Zero-point energy of ²⁴Mg³¹P⁺ from local energies

The ³Σ⁻ state of ²⁴Mg³¹P⁺, not rotating and with electron spin ignored, is modelled in cm⁻¹ on the whole line by

H = −2.806 d²/dx² + V, V = 10240y² + 900y³ + 200y⁴, y = 1 − e⁻ˣ < 1.

Here x = 1.5(r − 2.477) for a bond length r in Å, and the reduced mass 13.518 u gives the kinetic coefficient K = 2.806. V was fitted to CCSD(T)/def2-TZVPP energies from 2.17 to 2.96 Å (rms error 0.3 cm⁻¹ about its unrounded minimum) and made to keep a single well outside that range; the rounded numbers define H.

Enclose the lowest eigenvalue E₀, and test the spectroscopic formulas for ²⁴Mg³¹P⁺ against it. All claims are about this model, not about experiment.

Bounds, including any figure marked "at least", are rounded outwards (lower ones down, upper ones up). Slacks and percentages come from the printed numbers.

Expanding, V = 10240(x² − 0.9121x³ + 0.471x⁴ + …). Perturbation theory then gives levels Y₀₀ + ωₑ(v + ½) − ωₑxₑ(v + ½)², with ωₑ = 2√(2.806·10240) = 339.0188195, ωₑxₑ = 2.3945032 and Dunham's constant Y₀₀ = −0.0150174.

A Morse curve D(y − η)² has levels (2v + 1)√(KD)(1 − η) − K(v + ½)². With D = 9237.7 and η = −0.00125, V minus that curve is about −0.014434 − 23.094y + 1002.3y² + 900y³ + 200y⁴, which is at least −0.147 (lowest at y = 0.011). So

E₀ ≥ √(2.806·9237.7)·1.00125 − 2.806/4 − 0.147 ≥ 160.35.

For A = d/dx + W(y), H = K A†A + U with U = V − KW² + K(1 − y)dW/dy, so E₀ ≥ min U. A linear W repeats the Morse comparison. A term wy² in W would cancel the 900y³ at w ≈ 2.66, and keeps U bounded below for |w| < √(200/2.806) = 8.44. Take

W = −0.45605 + 60.395y + 2.653y²,
U ≈ 168.8848 − 0.007634y − 3.141y² + 0.8008y³ + 180.3y⁴.

U has minima 168.8711 at y = −0.094 and 168.8710 at y = 0.092, so E₀ ≥ 168.871. That removes 99.7% of the Morse bound's slack. It is still 0.025 under the best upper bound below, 168.8957125. In an uncertified grid solution the discarded K⟨A†A⟩ accounts for 1.0×10⁻⁵ cm⁻¹, and the rest is the mean of U above the bound.

From above, take φ = exp(−59.97x − 60.4e⁻ˣ). Integrating by parts, 120.8⟨yⁿ⁺¹⟩ = (0.86 − n)⟨yⁿ⟩ + n⟨yⁿ⁻¹⟩, so ⟨y⟩ = 0.007119, ⟨y²⟩ = 0.008269895, ⟨y³⟩ = 3.982×10⁻⁵ and ⟨y⁴⟩ = 0.0002047. The kinetic energy is 2.806·59.97/2, and

E₀ ≤ ⟨H⟩ ≈ 84.13791 + 84.68372 + 0.03584 + 0.04093, at most 168.8985.

The local energy Hφ/φ ≈ 168.964 − 23.73y + 3.263y² + 900y³ + 200y⁴ has variance σ² = 2.7226. Also V ≥ 9250(y + 0.003)² − 1, which puts E₁ above 477.4. Temple's inequality, E₀ ≥ ⟨H⟩ − σ²/(E₁ − ⟨H⟩), then lowers ⟨H⟩ by 2.7226/(477.4 − 168.8985) ≈ 0.00883, to E₀ ≥ 168.8895.

Now multiply φ by a polynomial F(y). Any positive ψ gives Barta's bound E₀ ≥ min Hψ/ψ, which is the factorization with W = −ψ′/ψ; a linear program chooses F for it. Temple's bound uses the F of lowest energy (Ritz's). Each slack is the distance below 168.8957125, relative to the anharmonic shift |E₀ − ωₑ/2| = 0.614.

degree ≤ | Barta | slack | Temple | slack | Ritz (upper) | time
0 | −8363.66 | 1390000% | 168.8895 | 1.0% | 168.8985 | 200 ms
2 | −3149.11 | 540000% | 168.8898 | 0.96% | 168.8984 | 400 ms
4 | −339.08 | 82700% | 168.895698 | 0.0024% | 168.8957154 | 500 ms
6 | 168.877 | 3.0% | 168.8957123 | 3.3×10⁻⁵% | 168.8957125 | 1.3 s
8 | 168.89547 | 0.039% | 168.8957124 | 1.6×10⁻⁵% | 168.8957125 | 2.9 s

Barta's certificate for degree ≤ 6 is F = 1 + 0.02651y + 0.0159y² − 0.8762y³ − 0.7627y⁴ − 0.08y⁵ + 1.06y⁶. Its local energy dips to 169.0391 at y = −3.099, 168.8780 at y = −0.277, 168.8780 at y = −0.051 and 168.8778 at y = 0.116, while φ has an rms width of 0.091 in y. Sturm's theorem shows that neither F nor (H − 168.877)(Fφ)/φ has a root with y ≤ 1.

Barta's bound passes Temple's for φ alone at degree 8. For ²⁴Mg³¹P⁺ the best enclosure is 168.8957124 ≤ E₀ ≤ 168.8957125 cm⁻¹. Hence ωₑ/2 = 169.509 is too high by at least 0.61, ωₑ/2 − ωₑxₑ/4 = 168.9108 is too high by at least 0.015 and ωₑ/2 − ωₑxₑ/4 + Y₀₀ = 168.8957666 is too high by at least 5.4×10⁻⁵.

Gaps and ratios use the printed bounds unless stated. Intermediate decimals and uncertified values are each rounded from full precision, but the tested formulas use the printed constants. The final lower bound is the table's at degree 8, and the worked certificates are lower rungs.